Intermediate Hamiltonians for the Lorentzian-screened Coulomb potential in two dimensions

In the continuum in two dimensions, H = −½∇² + V(r) in atomic units, with V(r) = −1/(r(1 + 0.1r²)). Bound the lowest level E with m = 0 and with |m| = 1, by splitting off a solvable Coulomb Hamiltonian H₀ and projecting the rest on N functions. Errors, in brackets, are relative to the binding energy.

Bounds are rounded outwards (lower ones down, upper ones up), and the Sturmians' κ and Z in the safe direction. Errors come from the printed numbers.

Write H = H₀ + W with W > 0. By Cauchy–Schwarz, W ≥ Σ|i⟩(B⁻¹)ᵢⱼ⟨j| for any N functions, where Bᵢⱼ = ⟨i|1/W|j⟩. Bazley takes H₀'s lowest eigenstates, so the levels are bounded below by those of an N×N matrix, but capped at the first level of H₀ that is left out. Ritz's upper bound uses ⟨i|W|j⟩ in place of B⁻¹. Integrals and eigenvalues are enclosed in interval arithmetic, and errors are measured from the middle of a validated node count's interval. The tables give that matrix's lowest eigenvalue, the cap, and the resulting bounds.

For m = 0, −1.95349348 < E < −1.95349347, and the next level is between −0.07858 and −0.07857. The base potential −1.05/r leaves W = (1.05 − 10/(10 + r²))/r. H₀'s levels begin −2.205, −0.245 and −0.0882, and its first two reduced radial functions are √r e^(−21r/10) and (1 − 7r/5)√r e^(−7r/10). In the first, ⟨1/W⟩ ≈ 5.39951, whose inverse 0.185202 replaces ⟨W⟩ ≈ 0.254810. For N = 2, with normalized functions, B ≈ [[5.39951, −0.227707], [−0.227707, 6.10173]] and B⁻¹ ≈ [[0.185494, 0.00692234], [0.00692234, 0.164146]].
N | matrix's lowest | cap | lower | Ritz | lower, next level
1 | −2.0198 | −0.245 | −2.020 (3.4%) | −1.9501 (0.17%) | −0.245 (212%)
2 | −2.0195 | −0.0882 | −2.020 (3.4%) | −1.9503 (0.16%) | −0.0882 (12%)
3 | −2.0195 | −0.045 | −2.020 (3.4%) | −1.9504 (0.16%) | −0.0809 (3.0%)
4 | −2.0195 | −49/1800 | −2.020 (3.4%) | −1.9504 (0.16%) | −0.0809 (3.0%)
6 | −2.0194 | −441/33800 | −2.020 (3.4%) | −1.9504 (0.16%) | −0.0809 (3.0%)

Bound Coulomb states are not complete, but the Sturmians Sₙ, which are √r e^(−κr) times Laguerre polynomials orthonormal in the weight 1/r, are. With a base −Z/r, they make H₀ + ½κ² diagonal, with entries κ(n + 0.5) − Z for n = 0, 1, …. Projecting W on Sₙ/r then proves E ≥ −½κ² if that diagonal plus B⁻¹ is positive, and no omitted entry is negative. Any Z ≥ 1 keeps W positive, and Z is taken about as large as the omitted entries allow. The Ritz column uses its own κ, at which −½κ² is its result. For N = 1, κ = 1.976662 and Z = 2.9 give the entries −1.911669 and 0.064993, and B⁻¹ ≈ 1.91166928 lifts the first to 2.8×10⁻⁷. For N = 2, κ = 1.9766113 and Z = 4.9 give the entries −3.91169435, −1.93508305 and 0.04152825. Then B ≈ [[0.25563591605, 0.0014356951653], [0.0014356951653, 0.25171574324]], and the sum [[0.000244352, −0.0223123], [−0.0223123, 2.03778]] has determinant 9.7×10⁻⁸.
N | κ | Z | lower | Sturmian Ritz | time
1 | 1.976662 | 2.9 | −1.95360 (0.0055%) | −1.9524 (0.056%) | 50 ms
2 | 1.9766113 | 4.9 | −1.9534962 (0.00014%) | −1.953428 (0.0034%) | 0.2 s
From below, one Sturmian beats the best result with six bound states.

For |m| = 1, −0.08273556 < E < −0.08273555. With the base −1.05/r, H₀'s levels begin −0.245, −0.0882 and −0.045, and its first two reduced radial functions are r^(3/2) e^(−7r/10) and (1 − 7r/25)r^(3/2) e^(−21r/50). In the first, ⟨1/W⟩ ≈ 6.18716, whose inverse 0.161625 replaces ⟨W⟩ ≈ 0.162787. For N = 2, with normalized functions, B ≈ [[6.18716, −0.324004], [−0.324004, 9.53460]] and B⁻¹ ≈ [[0.161913, 0.00550212], [0.00550212, 0.105068]].
N | matrix's lowest | cap | lower | Ritz
1 | −0.083375 | −0.0882 | −0.0882 (6.6%) | −0.08221 (0.64%)
2 | −0.083389 | −0.045 | −0.08339 (0.79%) | −0.08257 (0.20%)
3 | −0.083386 | −49/1800 | −0.08339 (0.79%) | −0.08258 (0.19%)
4 | −0.083385 | −441/24200 | −0.08339 (0.79%) | −0.08258 (0.19%)
6 | −0.083385 | −0.0098 | −0.08339 (0.79%) | −0.08258 (0.19%)
The cap sets the lower bound on E at N = 1.

The deeper base −1.1/r, tuned for N = 6, has the levels −121/450, −0.0968 and −121/2450. In its lowest state, ⟨1/W⟩ ≈ 5.381797, whose inverse 0.185812 replaces ⟨W⟩ ≈ 0.187358. For N = 2, with normalized functions, B ≈ [[5.381797, −0.4193559], [−0.4193559, 8.671191]] and B⁻¹ ≈ [[0.1865144, 0.009020205], [0.009020205, 0.1157606]].
N | matrix's lowest | cap | lower | Ritz
1 | −0.083077 | −0.0968 | −0.0968 (17%) | −0.0815 (1.5%)
2 | −0.083171 | −121/2450 | −0.08318 (0.54%) | −0.08262 (0.14%)
3 | −0.083159 | −121/4050 | −0.08316 (0.51%) | −0.082672 (0.077%)
4 | −0.083154 | −0.02 | −0.08316 (0.51%) | −0.082685 (0.061%)
6 | −0.083150 | −121/11250 | −0.08315 (0.50%) | −0.082693 (0.051%)
The cap sets the lower bound on E at N = 1.

With Sturmians, the entries are κ(n + 1.5) − Z. For N = 1, κ = 0.442 and Z = 1.1 give the entries −0.437 and 0.005, and B⁻¹ ≈ 0.437451 lifts the first to 0.00045. For N = 2, κ = 0.4115 and Z = 1.43 give the entries −0.81275, −0.40125 and 0.01025. Then B ≈ [[1.167658, 0.2951513], [0.2951513, 1.102785]], and the sum [[0.105808, −0.245844], [−0.245844, 0.571343]] has determinant 0.000013.
N | κ | Z | lower | Sturmian Ritz | time
1 | 0.442 | 1.1 | −0.0977 (18%) | none found | 50 ms
2 | 0.4115 | 1.43 | −0.0847 (2.4%) | −0.0644 (22%) | 0.2 s
3 | 0.40733 | 1.83 | −0.08296 (0.27%) | −0.0792 (4.3%) | 0.3 s
4 | 0.4069 | 2.2 | −0.082784 (0.059%) | −0.08209 (0.78%) | 0.5 s
6 | 0.406802 | 3 | −0.0827440 (0.010%) | −0.082719 (0.020%) | 1.0 s
From below, three Sturmians beat the best result with six bound states.